Model of an ion on its second red and first blue sidebands with a Stark term and a Kerr term: lowest level of a sector

A doublet (σz = ±1, σ₊ = σ₋† = |↑⟩⟨↓|) couples to an untruncated oscillator a. In units of a's quantum,
H = a†a + 2.5σz − 0.5σz a†a + 0.2a†²a² + 0.1(a²σ₊ + a†²σ₋) + 0.2(a†σ₊ + aσ₋).
Enclose the lowest energy E among the states that H connects to |0,↑⟩ (no quanta).

Bounds are rounded outwards (lower ones down, upper ones up). Gaps, misses and percentage errors come from the printed numbers.

aσ₋ annihilates |0,↑⟩, and a†²σ₋ and a†σ₊ alternately generate |0,↑⟩, |2,↓⟩, |3,↑⟩, |5,↓⟩, |6,↑⟩, …. In this chain d(n) = ⟨n|H|n⟩ and β(n) = ⟨n−1|H|n⟩², counting sites from 0.
|3j,↑⟩: d(2j) = 3j + 2.5 − 0.5(3j) + 0.2(3j)(3j−1) = 1.8j² + 0.9j + 2.5, β(2j) = 0.04(3j).
|3j+2,↓⟩: d(2j+1) = (3j+2) − 2.5 + 0.5(3j+2) + 0.2(3j+2)(3j+1) = 1.8j² + 6.3j + 0.9, β(2j+1) = 0.01(3j+2)(3j+1).
Thus d = 2.5, 0.9, 5.2, 9, 11.5, 20.7, 21.4, 36, … and β = 0, 0.02, 0.12, 0.2, 0.24, 0.56, 0.36, 1.1, ….

For any weight q > 0, a link can lower the energy by at most qψ(n)² + (β/q)ψ(n−1)², by a completed square. So H ≥ diag R, with R(n) = d(n) − q(n) − β(n+1)/q(n+1) and q(0) = 0. The weights q(2j) = 0.625(3j) and q(2j+1) = 0.016(3j+2) give
R(2j) = 1.8j² + 0.9j + 2.5 − 0.625(3j) − 0.625(3j+1) = 1.8j² − 2.85j + 1.875,
R(2j+1) = 1.8j² + 6.3j + 0.9 − 0.016(3j+2) − 0.064 = 1.8j² + 6.252j + 0.804.
So R = 1.875, 0.804, 0.825, 8.856, 3.375, … and E ≥ R(1) = 0.804.

Now keep sites 0 to 3 exact. For the tail, q(2j) = 1.25(3j) and q(2j+1) = 1.25(3j+2) give
R(2j) = 1.8j² + 0.9j + 2.5 − 1.25(3j) − 0.008(3j+1) = 1.8j² − 2.874j + 2.492,
R(2j+1) = 1.8j² + 6.3j + 0.9 − 1.25(3j+2) − 0.032 = 1.8j² + 2.55j − 1.632.
Beyond site 3, R(n) ≥ R(4) = 3.944 ≥ x = 0.8599, so there the pivots of H − x, eliminated inwards by p(n) = d(n) − x − β(n+1)/p(n+1), are at least q(n). From q(4) = 7.5, rounding down:
p(3): 8.1401 − 0.24/7.5 → 8.1081
p(2): 4.3401 − 0.2/8.1081 → 4.3154
p(1): 0.0401 − 0.12/4.3154 → 0.0122
p(0): 1.6401 − 0.02/0.0122 → 0.0007
All are positive, so E ≥ 0.8599. The state ψ = (17, −200, 16, −1) has Σψ² = 40546 and Σdψ² = 722.5 + 36000 + 1331.2 + 9 = 38062.7, and the links subtract 2(3400√0.02 + 3200√0.12 + 16√0.2) ≥ 3193, so ⟨H⟩ ≤ (38062.7 − 3193)/40546 ≤ 0.8601.

The coupling lowers the level by S = d(1) − E ≈ 0.0400. Each row is a separate certificate, whose pivots keep more digits than the worked ones.
last site kept | lower (pivots) | upper (chain cut there) | gap/S | time
1 | 0.855 | 0.888 | 0.83 | 3 ms
2 | 0.85995 | 0.86016 | 0.0053 | 3 ms
3 | 0.85999709 | 0.85999772 | 1.6e-5 | 5 ms
4 | 0.8599972792 | 0.8599972816 | 6.0e-8 | 4 ms

The bound 0.804 misses by 140% of S, of which 15% is ⟨R⟩ − R(1) and 85% the dropped squares. Uncertified, ⟨a†a⟩ ≈ 1.99 and ⟨σz⟩ ≈ −0.973.

Second-order perturbation theory about site 1 gives 0.9 − 0.02/1.6 − 0.12/4.3 ≈ 0.85959, which is too low by 1.0% of S.

With the couplings scaled by λ, new round weights, and the miss and S taken from each row's upper bound:
λ | bound from the least R | E | its miss/S
0.25 | 0.89350 | [0.89747, 0.89748] | 158%
0.5 | 0.8750 | [0.8899, 0.8900] | 150%
1.5 | 0.7000 | [0.8110, 0.8111] | 125%
2 | 0.540 | [0.744, 0.745] | 132%
3 | 0.180 | [0.562, 0.563] | 114%